Spectral gap of a quantum graph with 14 vertices and 15 wires

The wires are AB, BC, BD, CE, DF, DG, EH, EL, FG, FI, GI, HJ, HM, IN of length 1; CK of length 3. The Hamiltonian is −d²/dx², with ψ continuous and outgoing slopes that add up to zero at each vertex, so λ₁ = 0. Bound the gap λ₂. How far does it fall when a wire is cut at its midpoint?

Bounds are rounded outwards (lower ones down, upper ones up). Percentages and ratios come from the printed bounds.

Cutting AB, BC, BD, CE, CK, EH, EL, HJ, HM or IN disconnects the graph, so rearrangement compares it only with an interval of the same length 17 (Nicaise): λ₂ ≥ π²/289 ≥ 0.0341.

From above, take ψ linear on each wire, with A = −2, B = −2, C = 4, D = −7, E = 8, F = −9, G = −9, H = 10, I = −10, J = 11, K = 6, L = 8, M = 11, N = −11.

wire | ℓ | ∫ψ′² | ∫ψ | ∫ψ²
AB | 1 | 0 | −2 | 4
BC | 1 | 36 | 1 | 4
BD | 1 | 25 | −9/2 | 67/3
CE | 1 | 16 | 6 | 112/3
CK | 3 | 4/3 | 15 | 76
DF | 1 | 4 | −8 | 193/3
DG | 1 | 4 | −8 | 193/3
EH | 1 | 4 | 9 | 244/3
EL | 1 | 0 | 8 | 64
FG | 1 | 0 | −9 | 81
FI | 1 | 1 | −19/2 | 271/3
GI | 1 | 1 | −19/2 | 271/3
HJ | 1 | 1 | 21/2 | 331/3
HM | 1 | 1 | 21/2 | 331/3
IN | 1 | 1 | −21/2 | 331/3
all | 17 | 286/3 | −1 | 3031/3

With its mean removed, λ₂ ≤ (286/3)/(3031/3 − (−1)²/17) = 221/2342 ≤ 0.09437.

On all such functions, ∫ψ′² − 0.09∫ψ² has the diagonal (0.97, 2.91, 2.183, 2.91, 2.91, 2.91, 2.91, 2.91, 2.91, 0.97, 0.2433, 0.97, 0.97, 0.97) and the off-diagonals −1.015 for ℓ = 1 and −0.3783 for ℓ = 3. Of its pivots 0.970, 1.85, 1.63, 2.16, 2.22, 2.42, 1.49, 2.43, 0.653, 0.539, 0.034, −1.47, 0.898, 0.027, one is negative, so these functions' gap exceeds 0.09. The rest of a general ψ vanishes at the vertices, adds its energy without a cross term, and costs at least π²/9. By Cauchy–Schwarz, 1/λ₂ ≤ 1/0.09 + 9/π², so λ₂ ≥ 0.08317. Dividing the wires into equal elements, the same two arguments give:

length | nodes | lower | upper | width/upper | time
1 | 16 | 0.09160 | 0.09246 | 0.93% | 2 ms
1/2 | 33 | 0.09171 | 0.09194 | 0.25% | 2 ms
1/4 | 67 | 0.091746 | 0.091800 | 0.059% | 3 ms
1/8 | 135 | 0.091753 | 0.091767 | 0.015% | 10 ms

On a wire of length ℓ, a solution of energy k² is fixed by its end values, which allows an exact count. The number of levels below k² is Σ⌊kℓ/π⌋ plus the number of negative Gaussian pivots of the vertex matrix with diagonal Σ cot kℓ and off-diagonals −1/sin kℓ.

Here every kℓ is below π, so only the pivots count.

k | pivots, A to N | count
0.30291 | 3.20, 6.09, 5.33, 7.11, 7.30, 7.98, 4.88, 8.02, 2.08, 1.77, 0.041, −16.7, 2.51, 3.4×10⁻⁵ | 1
0.30292 | 3.20, 6.09, 5.33, 7.11, 7.30, 7.98, 4.88, 8.02, 2.08, 1.77, 0.041, −16.7, 2.51, −0.00015 | 2

The count alone gives 0.0917544 ≤ λ₂ ≤ 0.0917606, and its lower bound is 2.7 times the first one.

A cut only removes a constraint, so it cannot raise λ₂. The same count is repeated for each wire that lies on a loop.

cut | trial ψ at its vertices | new λ₂ ≥ | new λ₂ ≤ | change of midpoint
DF | −7, −9 | 0.079836 | 0.079837 | −13%
DG | −7, −9 | 0.079836 | 0.079837 | −13%
FI | −9, −10 | 0.089302 | 0.089304 | −2.7%
GI | −9, −10 | 0.089302 | 0.089304 | −2.7%
FG | −9, −9 | 0.091755 | 0.091756 | unresolved

Among these, the largest fall is 13%, for DF or DG.